Bounds on the lowest ²B₂ and ⁴B₂ levels of He₂H₂³⁺ (centred triangle, R = 1.5 bohr)

Three electrons move in the continuum around fixed nuclei: He(1), He(2) and H(2) form an equilateral triangle, at a distance R from H(1) at its centre, where R = 1.5. In atomic units Ĥ = h₁ + h₂ + h₃ + 1/r₁₂ + 1/r₁₃ + 1/r₂₃, with h = −∇²/2 − 1/r_H(1) − 2/r_He(1) − 2/r_He(2) − 1/r_H(2). Energies omit the nuclear repulsion, 1/1.5 + 2·2/1.5 + 2·2/2.598 + 4/2.598 ≈ 6.413. The point group is C2v, with H(1) at (0, 0, 0.25), He(1) at (0, 1.30, −0.50), He(2) at (0, −1.30, −0.50) and H(2) at (0, 0, 1.75). In each of the sectors ²B₂ (transforming like y) and ⁴B₂, the levels are E₀ ≤ E₁ ≤ …, with each multiplet counted once. Enclose E₀.

Bounds are rounded outwards (lower ones and ρ down, upper ones up). Percentage gaps come from the printed numbers.

The simplest bound unites the centres. With the hydrogen-like g_A = −∇²/2 − 6/r_A, h = (1/6)g_H(1) + (1/3)g_He(1) + (1/3)g_He(2) + (1/6)g_H(2), so dropping the repulsion and filling each g's shells gives at least −40.5 for doublets (1s² 2s) and −27 for quartets (1s 2s 2p). The states of h below −0.85 are counted by the eigenvalues above 1 of its Birman–Schwinger kernel. Expanding that in 2024 Sturmians, with a bound on the rest, shows that eigenvalue number 29 is at most 0.975, so there are only 28: 12×a₁ + 7×b₂ + 6×b₁ + 3×a₂. Gaussian orbitals |i⟩ approximate those, and 3×b₂ + 3×a₁ + b₁ + a₂ more allow for correlation. Bounds on their residuals prove h ≥ Σ eᵢ|i⟩⟨i| − 0.85(1 − P), where P projects on all 36. These are the main ones used below, with their radius about the centre of charge, their mean inverse distance from each kind of centre (which shows where they sit) and their e:

orbital | √⟨r²⟩ | ⟨1/r_H(1)⟩ | ⟨1/r_He(1)⟩ | ⟨1/r_H(2)⟩ | e
1a₁ | 1.33 | 0.98 | 1.04 | 0.47 | −4.096
1b₂ | 1.55 | 0.69 | 1.25 | 0.40 | −3.754
2a₁ | 1.52 | 1.08 | 0.74 | 0.82 | −2.953
3a₁ | 1.86 | 0.80 | 0.63 | 0.69 | −2.299
1b₁ | 1.8 | 0.68 | 0.55 | 0.45 | −2.269
4a₁ | 2.2 | 0.59 | 0.52 | 0.57 | −1.958
2b₂ | 2.1 | 0.59 | 0.54 | 0.54 | −1.893
1a₂ | 2.3 | 0.50 | 0.53 | 0.36 | −1.711
5a₁ | 2.6 | 0.47 | 0.46 | 0.53 | −1.676

Without repulsion a configuration has its bare energy, the sum of its e. Bazley's projection restores part of the repulsion: by Cauchy–Schwarz, 1/r₁₂ is at least the operator that is (Q r₁₂ Q)⁻¹ on a set Q of orbital pairs and 0 elsewhere. One use of it is to split Ĥ into pairs, as half the sum of hᵢ + hⱼ + 2/rᵢⱼ. Each term is then above −6.971 (³B₂) as a triplet and −7.041 (¹A₁) as a singlet. That gives (3/4)(−6.971 − 7.041) ≥ −10.509 for doublets, which have on average 3/2 pairs of each kind, and (3/2)(−6.971) ≥ −10.457 for quartets, whose three pairs are all triplets. With the three projected repulsions kept together, a state with an electron outside P is only known to lie above the other two electrons' bound plus that electron's −0.85. That is a ceiling on the bounds, at −7.546 − 0.85 = −8.396 for doublets and −7.401 − 0.85 = −8.251 for quartets. With all pairs in Q, the sectors with the lowest bounds are:

sector | lowest configuration | bare | configurations | E₀ ≥
²B₂ | (1a₁)² 1b₂ | −4.096 − 4.096 − 3.754 = −11.946 | 4070 | −10.074
²A₁ | 1a₁ (1b₂)² | −4.096 − 3.754 − 3.754 = −11.604 | 4155 | −9.745
²B₁ | (1a₁)² 1b₁ | −4.096 − 4.096 − 2.269 = −10.461 | 3699 | −8.832
²A₂ | 1a₁ 1b₂ 1b₁ | −4.096 − 3.754 − 2.269 = −10.119 | 3616 | −8.660
⁴B₂ | 1a₁ 1b₂ 2a₁ | −4.096 − 3.754 − 2.953 = −10.803 | 1860 | −9.363
⁴A₂ | 1a₁ 1b₂ 1b₁ | −4.096 − 3.754 − 2.269 = −10.119 | 1738 | −8.711
⁴A₁ | 1a₁ 1b₂ 2b₂ | −4.096 − 3.754 − 1.893 = −9.743 | 1815 | −8.444
⁴B₁ | 1a₁ 1b₂ 1a₂ | −4.096 − 3.754 − 1.711 = −9.561 | 1727 | −8.274

The next bare energies in ²B₂ are 1a₁ 1b₂ 2a₁ at −10.803, 1a₁ 1b₂ 3a₁ at −10.149 and (1a₁)² 2b₂ at −10.085. The next bare energies in ⁴B₂ are 1a₁ 1b₂ 3a₁ at −10.149, 1a₁ 1b₂ 4a₁ at −9.808 and 1a₁ 1b₂ 5a₁ at −9.526. With Q limited to pairs of the lowest orbitals (69 s in all), the ceiling and the first two levels' bounds are:

orbitals | ²B₂ ceiling | E₀ ≥ | E₁ ≥ | ⁴B₂ ceiling | E₀ ≥ | E₁ ≥
2 | −8.432 | −10.383 | −10.210 | −8.279 | −10.383 | −9.729
3 | −8.428 | −10.186 | −9.724 | −8.274 | −9.724 | −9.441
4 | −8.417 | −10.163 | −9.461 | −8.262 | −9.433 | −9.371
6 | −8.412 | −10.153 | −9.456 | −8.262 | −9.428 | −9.089
9 | −8.409 | −10.143 | −9.247 | −8.261 | −9.411 | −8.843
13 | −8.407 | −10.127 | −9.233 | −8.257 | −9.396 | −8.778
28 | −8.403 | −10.115 | −9.218 | −8.255 | −9.385 | −8.761
32 | −8.402 | −10.103 | −9.198 | −8.254 | −9.373 | −8.746
36 | −8.396 | −10.074 | −9.186 | −8.251 | −9.363 | −8.732

For a normalized ψ of K symmetrized correlated Gaussians, λ = ⟨Ĥ⟩ is an upper bound and r = (Ĥ − λ)ψ is the residual. If λ < ρ ≤ E₁, then (Ĥ − E₀)(Ĥ − ρ) ≥ 0, which gives Temple's E₀ ≥ λ − ‖r‖²/(ρ − λ). Even with half its kinetic energy, h is certified to stay above −6.9. So with T the electrons' kinetic energy and any s > 0, Ĥ + c ≥ (T + s)/2 for c = 20.7 + s/2. Dividing the product by Ĥ + c discounts the residual's short wavelengths, and gives the weighted bound E₀ ≥ λ − μ(ρ + c)/(ρ − λ) for a certified μ ≥ 2⟨r|(T + s)⁻¹|r⟩. Both norms are rounded up far enough to cover the rounding of λ.

²B₂ has ρ = −9.186, s = 5 and c = 23.2:

K | λ | ‖r‖² | μ | Temple's bound | weighted bound | seconds
2 | −9.656 | 9.25 | 0.339 | −29.4 | −19.764 | 0.2
4 | −9.841 | 9.13 | 0.224 | −23.8 | −14.634 | 0.5
8 | −9.927 | 6.63 | 0.110 | −18.88 | −12.008 | 1.1
16 | −9.972 | 4.67 | 0.0436 | −15.92 | −10.750 | 2.6
32 | −9.991 | 3.15 | 0.0176 | −13.91 | −10.298 | 7.1
64 | −9.9985 | 1.65 | 0.00570 | −12.03 | −10.0969 | 23
128 | −10.0006 | 0.942 | 0.00144 | −11.16 | −10.0254 | 84

In the last row ρ − λ = 0.8146, so the weighted bound subtracts 0.00144·14.014/0.8146 ≤ 0.0248.

⁴B₂ has ρ = −8.732, s = 5 and c = 23.2:

K | λ | ‖r‖² | μ | Temple's bound | weighted bound | seconds
2 | −9.126 | 9.74 | 0.251 | −33.9 | −18.343 | 0.2
4 | −9.220 | 6.67 | 0.135 | −22.9 | −13.223 | 0.4
8 | −9.289 | 4.93 | 0.0683 | −18.14 | −11.064 | 0.7
16 | −9.322 | 3.63 | 0.0288 | −15.48 | −10.029 | 2.0
32 | −9.334 | 2.04 | 0.00959 | −12.73 | −9.565 | 6.7
64 | −9.3381 | 1.14 | 0.00260 | −11.22 | −9.4002 | 25
128 | −9.3392 | 0.600 | 0.000648 | −10.328 | −9.3547 | 84

In the last row ρ − λ = 0.6072, so the weighted bound subtracts 0.000648·14.468/0.6072 ≤ 0.0155.

Here are the lower bounds together. In brackets is each one's gap to the best upper bound, relative to the ionization energy (the ion's ground energy, from a separate trial function, less this level's upper bound: −7.526 + 10.000 = 2.474 for ²B₂) and the mean electron repulsion (1.383 for ⁴B₂).

method | ²B₂ | ⁴B₂
united centres | −40.5 (1233%) | −27 (1277%)
bare | −11.946 (79%) | −10.803 (106%)
pairs | −10.509 (21%) | −10.457 (81%)
Bazley, 36 orbitals | −10.074 (3.0%) | −9.363 (1.7%)
Temple | −11.16 (47%) | −10.328 (71%)
weighted | −10.0254 (1.0%) | −9.3547 (1.1%)
E₀ ∈ | [−10.0254, −10.0006] | [−9.3547, −9.3392]

⁴B₂ − ²B₂ is in [0.6459, 0.6862], and the first row whose bound on ⁴B₂ proves that order is "Bazley, 36 orbitals". Adding at least 6.412 for the centres puts ²B₂ above −3.614, at least 1.233 above separated ground-state He + He⁺ + H⁺ + H⁺ (at most −(2 − 5/16)² − 2 ≤ −4.847, by a screened 1s² trial function). Adding at least 6.412 for the centres puts ⁴B₂ above −2.943, at least 1.557 above separated ground-state He⁺ + He⁺ + H + H⁺ (−2 − 2 − 1/2 = −4.5). The lowest doublet is ²B₂, as the same methods give ²A₁ ≥ −9.745, ²B₁ ≥ −8.832 and ²A₂ ≥ −8.660. The lowest quartet is ⁴B₂, as the same methods give ⁴A₂ ≥ −8.711, ⁴A₁ ≥ −8.444 and ⁴B₁ ≥ −8.274. The last trial functions have these means, which are not bounds (Σ runs over the electrons or their pairs, and equivalent centres are averaged):

state | kinetic energy | r₁₂ | Σ1/rᵢⱼ | Σ1/r_H(1) | Σ1/r_He(1) | Σ1/r_H(2)
²B₂ | 4.825 | 2.13 | 1.788 | 2.552 | 3.171 | 1.378
⁴B₂ | 5.359 | 2.43 | 1.383 | 2.485 | 2.944 | 1.819